Casimir bounds for Fe₁₆ as a Möbius ladder with 8 rungs

All 16 sites are Fe³⁺ (s = 5/2). H = Σ J Sᵢ·Sⱼ over 24 bonds (model values, cm⁻¹):
J = 50 on 1–9, 2–10, 3–11, 4–12, 5–13, 6–14, 7–15, 8–16
J = 40 on 1–2, 1–16, 2–3, 3–4, 4–5, 5–6, 6–7, 7–8, 8–9, 9–10, 10–11, 11–12, 12–13, 13–14, 14–15, 15–16
Bound E₀, the lowest of its 2.8×10¹² energies, by splitting H into solvable pieces.

Bounds, including those in the coupled state's steps, are rounded outwards (lower ones down, upper ones up). Gaps, the slack and its shares come from the printed numbers.

If H is a sum of pieces, E₀ is at least the sum of their lowest eigenvalues. S(A) sums the spins on the sites A, so S(A)² = Σ s(s+1) + 2Σ Sᵢ·Sⱼ. Two such spins of sizes a and b, coupled to c (written a ⊗ b → c), have S(A)·S(B) = [c(c+1) − a(a+1) − b(b+1)]/2. Images are under the 32 symmetries generated by (2 16)(3 15)(4 14)(5 13)(6 12)(7 11)(8 10) and (1 2 3 4 5 6 7 8 9 10 11 12 13 14 15 16).

Minimizing each bond, E₀ ≥ −16×40×(5/2)×(5/2 + 1) − 8×50×(5/2)×(5/2 + 1) = −9100. That would need S₁·S(2,9,16) = −3×8.75 = −26.25, below its minimum −21.25.

A star is a site with some of its neighbours. A linear program shares the couplings among stars:
  15 S₁·S(2,9,16) ≥ −15×(5/2)×(15/2 + 1) = −318.75 [16 images]
  5 S₁·S(2,9) ≥ −5×(5/2)×(5 + 1) = −75 [32 images]
Pairs in several pieces get their full J: 2×15 + 2×5 = 40 on 1–2; 2×15 + 4×5 = 50 on 1–9 (and pairs equivalent by symmetry). So E₀ ≥ −16×318.75 − 32×75 = −7500. Bicliques such as S(1,8)·S(9,16) gain nothing.

Any state's mean energy bounds E₀ from above. A collinear state with 2, 4, 6, 8, 9, 11, 13, 15 down frustrates 1–16, 8–9 and gives −8×312.5 − 14×250 + 2×250 = −5500. In a coupled state Sᵢ acts as gᵢS(A) (projection theorem), with g = 1 at first. Joining A to B adds the energy K times the product S(A)·S(B), where K = Σ J gᵢgⱼ over the bonds between them:
  Align S(1,8) to 5: g = 1/2.
  Align S(2,9) to 5: g = 1/2.
  Align S(3,10) to 5: g = 1/2.
  Align S(4,11) to 5: g = 1/2.
  Align S(5,12) to 5: g = 1/2.
  Align S(6,13) to 5: g = 1/2.
  Align S(7,16) to 5: g = 1/2.
  S(7,16) with S₁₅, 5 ⊗ 5/2 → 5/2: product (8.75 − 30 − 8.75)/2 = −15, K = 50×(1/2) + 40×(1/2) = 45, energy −675; g scales by (30 − 15)/8.75 = 12/7 and −5/7.
  S(1,8) with S(7,15,16), 5 ⊗ 5/2 → 5/2: product (8.75 − 30 − 8.75)/2 = −15, K = 2×40×(1/2)×(6/7) + 50×(1/2)×(6/7) = 390/7, energy −5850/7; g scales by (30 − 15)/8.75 = 12/7 and −5/7.
  S(1,7,8,15,16) with S(2,9), 5/2 ⊗ 5 → 5/2: product (8.75 − 8.75 − 30)/2 = −15, K = 2×40×(1/2)×(6/7) + 50×(1/2)×(6/7) = 390/7, energy −5850/7; g scales by (8.75 − 15)/8.75 = −5/7 and 12/7.
  S(1,2,7,8,9,15,16) with S(3,10), 5/2 ⊗ 5 → 5/2: product (8.75 − 8.75 − 30)/2 = −15, K = 2×40×(1/2)×(6/7) + 50×(1/2)×(6/7) = 390/7, energy −5850/7; g scales by (8.75 − 15)/8.75 = −5/7 and 12/7.
  S(6,13) with S₁₄, 5 ⊗ 5/2 → 5/2: product (8.75 − 30 − 8.75)/2 = −15, K = 50×(1/2) + 40×(1/2) = 45, energy −675; g scales by (30 − 15)/8.75 = 12/7 and −5/7.
  S(5,12) with S(6,13,14), 5 ⊗ 5/2 → 5/2: product (8.75 − 30 − 8.75)/2 = −15, K = 2×40×(1/2)×(6/7) + 50×(1/2)×(6/7) = 390/7, energy −5850/7; g scales by (30 − 15)/8.75 = 12/7 and −5/7.
  S(1,2,3,7,8,9,10,15,16) with S(4,11), 5/2 ⊗ 5 → 5/2: product (8.75 − 8.75 − 30)/2 = −15, K = 2×40×(1/2)×(6/7) + 50×(1/2)×(6/7) = 390/7, energy −5850/7; g scales by (8.75 − 15)/8.75 = −5/7 and 12/7.
  S(1,2,3,4,7…11,15,16) with S(5,6,12,13,14), 5/2 ⊗ 5/2 → 0: product (0 − 8.75 − 8.75)/2 = −8.75, K = 2×40×(6/7)×(6/7) + 50×(6/7)×(6/7) + 40×(−30/49)×(3750/16807) + 40×(−3125/16807)×(25/49) > 86.251, energy < −754.69.
So E₀ ≤ −2×675 − 5×5850/7 − 754.69 < −6283.2, with S = 0.

method | certified E₀ | relative gap to −6923.9
24 bonds | ≥ −9100.0 | 31%
+ 64 stars | ≥ −7500.0 | 8.3%
+ 8 bicliques | ≥ −7500.0 | 8.3%
+ mixtures of S(A)², S(B)², S(A)·S(B) on pairs, ≤ 6 connected sites, stars or bicliques (<0.1 s) | ≥ −7462.5 | 7.8%
SDP, ⟨O†O⟩ ≥ 0 for O linear in the spins (8 moments, <0.1 s) | ≥ −8673.8 | 25%
SDP, O quadratic (284 moments, 0.6 s) | ≥ −6978.8 | 0.79%
collinear | ≤ −5500.0 | 21%
coupled | ≤ −6283.2 | 9.3%
matrix-product state (80 multiplets kept, S = 0, 6 s) | ≤ −6923.9 | 0

Uncertified ⟨Sᵢ·Sⱼ⟩, averaged over images, in the matrix-product state (coupled state in brackets): −6.31 (−5.63) on 1–2, −7.21 (−6.70) on 1–9. The last split's slack, −6923.9 + 7500 = 576.1, divides among its pieces by how far their means in that state (from unrounded correlations) exceed their minima:
piece | mean | minimum | share with images
15 S₁·S(2,9,16) | −297.5 | −318.75 | 59%
5 S₁·S(2,9) | −67.6 | −75 | 41%